How low can the lattice energy of rigid-ion YAlS₃ be, over all crystal structures?

Ions are modelled as classical hard spheres with central point charges: Y³⁺ of radius 0.9 Å, Al³⁺ of radius 0.55 Å and S²⁻ of radius 1.85 Å. Two ions that don't overlap have the energy Z_i Z_j/r, with r in Å, so the unit is e²/(4πε₀ Å), about 14.4 eV. The radii only define a model, which needn't reproduce a real compound. Bound E₀, the infimum of the Ewald energy per formula unit over all periodic arrangements with the composition YAlS₃, at any density and with any cell.

Bounds are rounded outwards (lower ones down, upper ones up), and the separate crystals' energies up. Gaps come from the printed bounds, as does the final percentage saved, which is rounded up.

Onsager spreads each charge over its ion's surface. By Newton's theorem no pair energy changes, and the total with the self-energies Z²/(2R) is a nonnegative field energy. So E₀ ≥ −(9/0.9 + 9/0.55 + 12/1.85)/2 ≈ −(10 + 16.3636 + 6.4865)/2 ≥ −16.43. Shells of like sign may overlap, since that only lowers their repulsion. So the cations' shells can grow by δ if the anions' shrink by δ. The best δ solves 9/(0.9 + δ)² + 9/(0.55 + δ)² = 12/(1.85 − δ)², and δ = 0.71 gives E₀ ≥ −(9/1.61 + 9/1.26 + 12/1.14)/2 ≈ −(5.5901 + 7.1429 + 10.5263)/2 ≥ −11.63.

The contact distances are Y–Y 1.8, Y–Al 1.45, Y–S 2.75, Al–Al 1.1, Al–S 2.4, S–S 3.7, and the radius ratios are 0.49 and 0.30. Each structure type (or its antitype) below has its free parameters tuned within a range and is shrunk until ions touch. Only the nearest shells are listed.
type | S around Y | S around Al | touching, to 0.5% | volume (Å³) | E, at most
ilmenite (c/a = 2.84) | 6 at 2.75, 3 at 4.48 | 3 at 2.40, 3 at 2.99 | Y–S, Al–S, S–S | 121 | −9.314
tilted perovskite (c/a = 2.44) | 6 at 2.75, 12 at 4.95–4.96 | 3 at 2.40, 6 at 3.71 | Y–S, Al–S, S–S | 125 | −9.206
cubic perovskite | 12 at 3.70, 24 at 6.41 | 6 at 2.62, 24 at 5.85 | S–S | 143 | −8.514
BaNiO₃ (c/a = 0.82) | 12 at 3.71–3.72, 18 at 6.43–6.44 | 6 at 2.62, 6 at 5.02 | S–S | 145 | −8.238
The first is R-3 (hexagonal axes) with a = 6.650 and c/a = 2.84, Al at (0, 0, 0.36), Y at (0, 0, 0.157), S at (0.308, −0.025, 0.249). Separate crystals, (1/2) Y₂S₃ (corundum type, −9.047 each) + (1/2) Al₂S₃ (corundum type, −9.674 each), give −9.360, which is lower.
The ilmenite type lies 2.316 above the better smearing bound. No shells overlap in it, so all of that is field energy.

More generally, replace each pair energy by a smooth h_ij(r) that is no larger beyond contact. If the matrix of Fourier transforms ĥ_ij(k) is positive semidefinite, the sum of h over all pairs and self-pairs is a sum of squares over k, so E₀ ≥ −[h_YY(0) + h_AlAl(0) + 3h_SS(0)]/2. A semidefinite program takes h_ij as a Gaussian-smoothed pair energy plus a polynomial in r² times a Gaussian, and interval arithmetic verifies it. Its dual is the relaxed optimum, a set of neighbour shells (uncertified, and counted only above 0.02 neighbours) that no crystal need have. Gaps are relative to the best lattice energy found.
method | S touching Y | S touching Al | h_YY(0), h_AlAl(0), h_SS(0) | lower bound | gap | seconds (per Gaussian width)
ionic radii | – | – | 10.000, 16.364, 2.162 | −16.43 | 76% | –
shifted radii | – | – | 5.590, 7.143, 3.509 | −11.63 | 24% | –
degree 3 | 5.87 | 6.98 | 4.397, 5.314, 3.507 | −10.116 | 8.1% | 1.6
degree 7 | 5.58 | 5.99 | 4.283, 5.145, 3.411 | −9.831 | 5.0% | 3.1
degree 15 | 5.55 | 5.88 | 4.2904, 5.1553, 3.3888 | −9.807 | 4.8% | 5.1
degree 23 | 5.55 | 5.88 | 4.290, 5.155, 3.389 | −9.806 | 4.8% | 9.2
So −9.806 ≤ E₀ ≤ −9.360.

nearest shells | relaxed optimum | ilmenite type
Y around Y | 10.2 at 4.61, 0.78 at 5.58 | 3 at 3.86, 1 at 5.93
Al around Y | 2.17 at 4.27, 11.1 at 7.07 | 1 at 3.83, 3 at 4.56
S around Y | 5.55 at 2.75, 11.8 at 4.93 | 6 at 2.75, 3 at 4.48
Al around Al | 9.62 at 3.94, 3.02 at 4.77 | 3 at 3.97, 1 at 5.29
S around Al | 5.88 at 2.40, 16.4 at 4.57 | 3 at 2.40, 3 at 2.99
S around S | 12.6 at 3.70, 10.5 at 5.58 | 5 at 3.70–3.71, 2 at 3.78
Without the hard cores between like charges, the bound falls to −10.40, and the optimum has S–S pairs at 3.01.

So forming YAlS₃ from the separate crystals above can save at most 4.8% of their lattice energy.